Low levels of a sum of inverse powers, bounded by tangent power laws

In the continuum in three dimensions, H = −∇² + V(r) (ħ = 1, mass ½), with V(r) = −1/√r − 6/r. A level (n,ℓ) has n radial nodes and angular momentum ℓ. Bound (0,0), (0,1), (0,2), (1,1), (2,0), (1,2), (0,4), (2,1) and (1,3), with errors relative to each level's binding energy.

Bounds are rounded outwards (lower ones down, upper ones up). Errors and gaps come from the printed numbers.

Here V′ = 6/r² + 0.5/r^(3/2) is positive, and V″ = −12/r³ − 0.75/r^(5/2). If V is a convex function of h(r), each tangent c + a h lies below V and bounds every level from below, by min–max. Concavity gives upper bounds. Any contact radius t is valid. The tables round the best t, and give the tangent's a and c, the level in the potential a h, and the bound that results. Errors are measured from the middle of the node count's intervals, in the last table.

For h = −1/r, rV″ + 2V′ = 0.25/r^(3/2) is positive, so V is convex in h. Then a = 6 + 0.5√t and c = −0.5/√t. The Coulomb levels give E ≥ c − 0.25a²/N², with N = n + ℓ + 1. This is best where t³V′ = 6t + 0.5t^(3/2) equals 2N².
level | N | t | a | c | level of a h | lower | error
(0,0) | 1 | 0.32 | 6.283 | −0.884 | −9.869 | −10.76 | 1.1%
(0,1) | 2 | 1.22 | 6.5523 | −0.4527 | −2.6833 | −3.136 | 0.89%
(0,2) | 3 | 2.6 | 6.8062 | −0.3101 | −1.2868 | −1.597 | 0.80%
(1,1) | 3 | 2.6 | 6.8062 | −0.3101 | −1.2868 | −1.597 | 2.4%
(2,0) | 3 | 2.6 | 6.8062 | −0.3101 | −1.2868 | −1.597 | 3.7%
(1,2) | 4 | 4.5 | 7.061 | −0.2357 | −0.7790 | −1.015 | 2.2%
(0,4) | 5 | 6.8 | 7.30384 | −0.191741 | −0.533461 | −0.7253 | 0.66%
(2,1) | 4 | 4.5 | 7.061 | −0.2357 | −0.7790 | −1.015 | 3.6%
(1,3) | 5 | 6.8 | 7.304 | −0.1917 | −0.5335 | −0.726 | 2.1%

For h = r², rV″ − V′ = −18/r² − 1.25/r^(3/2) is negative, so V is concave in h. Then a = 3/t³ + 0.25/t^(5/2) and c = −9/t − 1.25/√t. The oscillator gives E ≤ c + M√a, with M = 4n + 2ℓ + 3. This is best where t³V′ = 6t + 0.5t^(3/2) equals 0.5M².
level | M | t | a | c | level of a h | upper | error
(0,0) | 3 | 0.7 | 9.356 | −14.35 | 9.18 | −5.1 | 52%
(0,1) | 5 | 1.87 | 0.51105 | −5.727 | 3.574 | −2.15 | 31%
(0,2) | 7 | 3.5 | 0.08088 | −3.240 | 1.991 | −1.24 | 22%
(1,1) | 9 | 5.6 | 0.02045 | −2.135 | 1.287 | −0.84 | 46%
(2,0) | 11 | 8.1 | 0.006984 | −1.550 | 0.919 | −0.63 | 59%
(1,2) | 11 | 8.1 | 0.006984 | −1.5503 | 0.9193 | −0.631 | 36%
(0,4) | 11 | 8.1 | 0.006984 | −1.5503 | 0.9193 | −0.631 | 12%
(2,1) | 13 | 11 | 0.002877 | −1.1951 | 0.6973 | −0.497 | 49%
(1,3) | 13 | 11 | 0.002877 | −1.1951 | 0.6973 | −0.497 | 30%

For h = −1/√r, rV″ + 3V′/2 = −3/r² is negative, so V is concave in h. Then a = 12/√t + 1 and c = 6/t. By scaling, E ≤ c + ε a^(4/3), where ε is a node-count bound for −∇² − 1/√r.
level | ε | t | a | c | level of a h | upper | error
(0,0) | −0.43804 | 0.4 | 19.974 | 15.00 | −23.74 | −8.7 | 18%
(0,1) | −0.28661 | 1.36 | 11.29 | 4.412 | −7.259 | −2.84 | 8.6%
(0,2) | −0.2215 | 2.8 | 8.1714 | 2.1429 | −3.6456 | −1.502 | 5.2%
(1,1) | −0.2098 | 3.3 | 7.6058 | 1.8182 | −3.1381 | −1.31 | 16%
(2,0) | −0.19755 | 3.9 | 7.076 | 1.538 | −2.684 | −1.14 | 26%
(1,2) | −0.17681 | 5.3 | 6.2125 | 1.1321 | −2.0193 | −0.887 | 11%
(0,4) | −0.15917 | 7.1 | 5.5035 | 0.8451 | −1.5466 | −0.701 | 2.7%
(2,1) | −0.16941 | 6 | 5.8990 | 1.0000 | −1.8057 | −0.805 | 18%
(1,3) | −0.15423 | 7.8 | 5.2967 | 0.7692 | −1.4240 | −0.654 | 8.1%

A validated node count gives the true levels. They are shown with the gap between the best bounds above, the uncertified mean radius, and the local power 1 + rV″/V′ there:
level | E between | envelope gap | ⟨r⟩ | power
(0,0) | −10.647 and −10.646 | 19% | 0.477 | −0.97
(0,1) | −3.1085 and −3.1084 | 9.5% | 1.52 | −0.95
(0,2) | −1.5844 and −1.5843 | 6.0% | 3.08 | −0.94
(1,1) | −1.5601 and −1.5600 | 18% | 3.70 | −0.93
(2,0) | −1.5395 and −1.5394 | 30% | 4.04 | −0.93
(1,2) | −0.9934 and −0.9933 | 13% | 5.97 | −0.92
(0,4) | −0.72056 and −0.72055 | 3.4% | 7.51 | −0.91
(2,1) | −0.9801 and −0.9800 | 21% | 6.61 | −0.91
(1,3) | −0.71130 and −0.71129 | 10% | 8.64 | −0.90

Of the eight steps between these levels in order of energy, the envelopes prove (0,0) < (0,1), (0,1) < (0,2), (2,0) < (1,2) and (2,1) < (0,4). Convexity in −1/r itself (Baumgartner–Grosse–Martin) puts (1,1) above (0,2), (2,0) above (1,1), (2,1) above (1,2) and (1,3) above (0,4), in fact by 0.024, 0.021, 0.013 and 0.0093. Concavity in r² puts (2,0) below (1,2), (1,2) below (0,4) and (2,1) below (1,3), in fact by 0.55, 0.27 and 0.27.